Consistent marginals for the spin-(½, 3/2) Heisenberg asymmetric sawtooth chain

Each cell n ∈ ℤ has spins aₙ and bₙ of lengths ½ and 3/2 (ħ = 1), and

H = Σₙ [−aₙ·bₙ + 0.75 bₙ·aₙ₊₁ + 0.25 aₙ·aₙ₊₁].

Bound the ground-state energy per cell, e, by requiring a cluster's density matrix to look translation invariant.

Gaps and percentages come from the printed, rounded numbers, unless stated otherwise.

On the consecutive sites b₁, a₂, b₂, a₃, b₃ (written b₁…b₃), sharing each term equally among its copies gives

K = −(1/2) (a₂·b₂ + a₃·b₃) + (3/8) (b₁·a₂ + b₂·a₃) + (1/4) a₂·a₃,

whose translates add up to H. The lowest sectors of K begin at −1.520 for total spin ½ (8 multiplets), −1.626943 for 3/2 (13) and −1.474 for 5/2 (12). So e ≥ −1.62695 (bounds are verified and rounded outwards). Averaged over translations, the true state has the same reduced density matrix (marginal) on b₁a₂b₂ and b₂a₃b₃, and minimizing ⟨K⟩ under that condition raises the bound to −1.62316. To see what matters, each row below requires one more operator to have the same mean on all its copies in the cluster. Each was picked for its gain and simplicity, from up to 13 tried at that step.

operator | copies' means in the previous optimal density matrix | e ≥ | part of the full gain so far | lost if only this row is dropped (from unrounded values)
bₙ·aₙ₊₁ | −1.146, −1.123 | −1.62645 | 13% | 86%
{aₙ₊₁·bₙ, bₙ·bₙ₊₁} (anticommutator) | 5.66, 5.88 | −1.62623 | 19% | 10%
aₙ·bₙ | 0.713, 0.701 | −1.62432 | 69% | 79%
(bₙ·bₙ₊₁)² | 8.67, 8.84 | −1.62322 | 98% | 29%

The multipliers of these conditions add terms that cancel between translates. Rounded, they give the certificate

K′ = 0.052 a₂·b₂ − 1.052 a₃·b₃ + 0.054 b₁·a₂ + 0.696 b₂·a₃ + 0.25 a₂·a₃ − 0.006 {a₂·b₁, b₁·b₂} + 0.006 {a₃·b₂, b₂·b₃} − 0.012 (b₁·b₂)² + 0.012 (b₂·b₃)².

The lowest sectors of K′ begin at −1.526 for total spin ½, −1.62323 for 3/2 and −1.505 for 5/2. So e ≥ −1.62323. The last row's −1.62322 uses the multipliers before rounding, and the full −1.62316 uses all the conditions, in separate certificates.

Matrix-product states of bond dimension χ give e ≤ −1.537 (χ = 2), −1.580 (χ = 4), −1.589 (χ = 8), −1.591 (χ = 16) and −1.592 (χ = 32). The best product state found has −1.375, so the correlation energy is about 0.217. The table's three lower bounds impose no condition, equal means for the terms of H, and equal marginals. The gap from the third to −1.592 is given relative to the correlation energy.

best cluster tried of each length | states | no condition | terms of H | marginals | gap | time
a₁b₁a₂ | 16 | −1.705 | −1.705 | −1.705 | 52% | 0.4 s
a₁…b₂ | 64 | −1.705 | −1.705 | −1.705 | 52% | 0.07 s
b₁…b₃ | 256 | −1.62695 | −1.62643 | −1.62316 | 14% | 0.1 s
a₁…b₃ | 512 | −1.630 | −1.618 | −1.617 | 12% | 0.3 s
a₁…a₄ | 1024 | −1.642 | −1.616 | −1.616 | 11% | 0.3 s
a₁…b₄ | 4096 | −1.631 | −1.616 | −1.616 | 11% | 2 s

Hence −1.616 ≤ e ≤ −1.592. The lower bound comes from the marginals on a₁…a₄, by a separate certificate that is not printed. On a₁…b₄, operators outside H add nothing to the digits of −1.616.

uncertified mean | optimum on 5 spins | on 8 | trial state
aₙ·bₙ | 0.709 | 0.703 | 0.693
bₙ·aₙ₊₁ | −1.134 | −1.131 | −1.119
aₙ·aₙ₊₁ | −0.253 | −0.255 | −0.245
{aₙ₊₁·bₙ, bₙ·bₙ₊₁} | 5.806 | 5.674 | 5.233
(bₙ·bₙ₊₁)² | 8.763 | 8.604 | 8.041

The optimum has entropy 2.00 bits on b₁…b₃ but 2.42 on b₁a₂b₂, a drop that no translation-invariant state can have. On a₁…b₄ the drop is 2.5 bits.

With coefficient g on O = aₙ·aₙ₊₁, equal marginals within a₁…a₄ and freshly optimized trial states with χ ≤ 16 give:

g | e ≥ | e ≤ | product state | gap | ⟨O⟩ at the optimum | in the trial state
0.125 | −1.584 | −1.562 | −1.344 | 10% | −0.246 | −0.235
0.25 | −1.616 | −1.591 | −1.375 | 12% | −0.255 | −0.245
0.375 | −1.648 | −1.623 | −1.406 | 12% | −0.265 | −0.254
0.5 | −1.682 | −1.655 | −1.438 | 12% | −0.273 | −0.263
0.75 | −1.752 | −1.723 | −1.500 | 13% | −0.290 | −0.279